The 1sσ level of OH⁸⁺ at R = 1 bohr

An electron in ℝ³ has H = −½Δ − 8/r_A − 1/r_B in atomic units, with A and B fixed 1 apart. In ξ = r_A+r_B and η = r_B−r_A, 1sσ has axial angular momentum m = 0, no node in ξ and no node in η. We enclose the 1sσ eigenvalue E.

Bounds are rounded outwards (lower ones down, upper ones up). Gaps and percentages come from the printed numbers, unless stated otherwise.

At R = 0 the level is the 1s state of charge 9, at −81/2. At large R, 1sσ becomes A's n = 1 parabolic state with n₁ = 0, n₂ = 0, at −32. The multipole series −32 − 1/R estimates −33.00000, without proof.

With E = −2p², 2r_Ar_B(H−E) splits into
X = −∂(ξ²−1)∂ + p²(ξ²−1) − 9ξ on ξ > 1 and Y = −∂(1−η²)∂ + p²(1−η²) − 7η on |η| < 1.
Let α be X's lowest eigenvalue, and β Y's lowest. Both grow with p, and they cancel at the p of 1sσ. So any p and λ with α ≥ λ ≥ −β prove E ≥ −2p², and the reverse inequalities prove the reverse.

For a lower bound take p = 4.1 and λ = −0.92, and put ν = 9/2p = 45/41 and x = 8.2(ξ−1). Expand in Laguerre functions, f = e^(−x/2) Σ cₖLₖ(x). X is the diagonal 16.4(k+1/2) − ν(ν−1) − 9, plus D†D with D = x d/dx + x/2 − 4/41. D†D is a sum of squares that link neighbouring k. Dropping the squares that reach k ≥ 2 can only lower X + 0.92. It leaves a diagonal tail ≥ 32.8 and this form, exact in the proof and rounded here:
0.01292c₀² + 16.41c₁² + (0.09756c₀ + c₁)².
Gaussian elimination, here and below on the exact form, gives the pivots 0.0224 (c₀), 17.0 (c₁). Each negative one counts an eigenvalue under λ, and with no negative pivot, α ≥ −0.92.

On series Σ (2l+1)uₗPₗ(η) of Legendre polynomials, Y − 0.92 has the form Σ [(2l+1)(l²+l−7.92)uₗ² + 7(l+1)(uₗ−uₗ₊₁)² + 16.81(l+1)(l+2)(uₗ−uₗ₊₂)²/(2l+3)]. Dropping the squares that reach l ≥ 6 leaves a tail ≥ 34.08 and this symmetric 6×6 band matrix:
l | diagonal | to l+1 | to l+2 | pivot
0 | 10.29 | −7 | −11.21 | 10.3
1 | 23.41 | −14 | −20.17 | 18.6
2 | 65.42 | −21 | −28.82 | 28.1
3 | 135.1 | −28 | −37.36 | 43.2
4 | 200.5 | −35 | – | 46.2
5 | 315.2 | – | – | 72.8
With no negative pivot, β ≥ 0.92 and E ≥ −2(4.1)² ≥ −33.62.

For an upper bound keep every square, but set the coefficients with k ≥ 2 or l ≥ 6 to zero, which can only raise α and β. At p = 4.05, λ = −1 and ν = 10/9, X + 1 gives
−0.02346c₀² + 16.18c₁² + (0.1111c₀ + c₁)² + (−0.8889c₁)²,
which is about −0.011 at (c₀, c₁) = (1, 0), so α < −1. Y − 1 gives Σ [(2l+1)(l²+l−8)uₗ² + 7(l+1)(uₗ−uₗ₊₁)² + 16.4025(l+1)(l+2)(uₗ−uₗ₊₂)²/(2l+3)], which is about −7.1 at (u₀, u₁, u₂, u₃, u₄, u₅) = (25, 19, 11, 5, 2, 1). So β < 1 and E < −32.80.

Keeping N Laguerre and L Legendre terms, and tuning p, gives these bounds on E. The spreads are the distances between the two bounds on α, and on β, at the true p.
N | L | α spread | β spread | lower | upper | gap/(−E) | time
0 | 0 | – | – | −125 | none | – | 5 ms
2 | 2 | 3×10⁻⁵ | 11 | −102 | −21 | 245% | 9 ms
2 | 4 | 3×10⁻⁵ | 2 | −47.4 | −31.6 | 48% | 8 ms
2 | 6 | 3×10⁻⁵ | 0.1 | −33.40 | −32.96 | 1.3% | 7 ms
2 | 8 | 3×10⁻⁵ | 0.001 | −33.0048 | −33.0003 | 0.014% | 8 ms
2 | 10 | 3×10⁻⁵ | 4×10⁻⁶ | −33.00071 | −33.00057 | 0.00042% | 9 ms
3 | 12 | 3×10⁻⁷ | 7×10⁻⁹ | −33.0005877 | −33.0005864 | 3.9×10⁻⁶% | 9 ms
The first row, with no squares, solves 2p + 4.5/p − 20.25/p² = 16. With long cuts but one whole group of squares omitted, the bound is −78.2 without p²(1−η²) (137% too low), −36.9 without 7(1−η) (12% too low) and −33.044 without D†D (0.13% too low). The estimate −33.00000 was 0.0018% too high.

Uncertified, the eigenfunctions of X and Y for 1sσ have ⟨ξ⟩ = 1.125, ⟨ξ²⟩ = 1.280, ⟨η⟩ = 0.874 and ⟨η²⟩ = 0.780. So ⟨1/r_A⟩ = 2(1.125 + 0.874)/(1.280 − 0.780) = 8.00, ⟨1/r_B⟩ = 2(1.125 − 0.874)/(1.280 − 0.780) = 1.00. Their unrounded values give ⟨−½Δ⟩ = 32.0 and, by the virial theorem, dE/dR = 1.0.

Changing the number of η nodes from 0, cuts that reach a gap of 0.01% before rounding give:
level | ξ, η nodes | p | N | L | E
1sσ | 0, 0 | 4.1 | 2 | 9 | [−33.001, −33.000]
2pσ | 0, 1 | 2.2 | 2 | 8 | [−9.4842, −9.4839]
3dσ | 0, 2 | 1.6 | 3 | 8 | [−5.0006, −5.0004]
4fσ | 0, 3 | 1.1 | 4 | 8 | [−2.6111, −2.6110]
5gσ | 0, 4 | 0.90 | 5 | 8 | [−1.6360, −1.6358]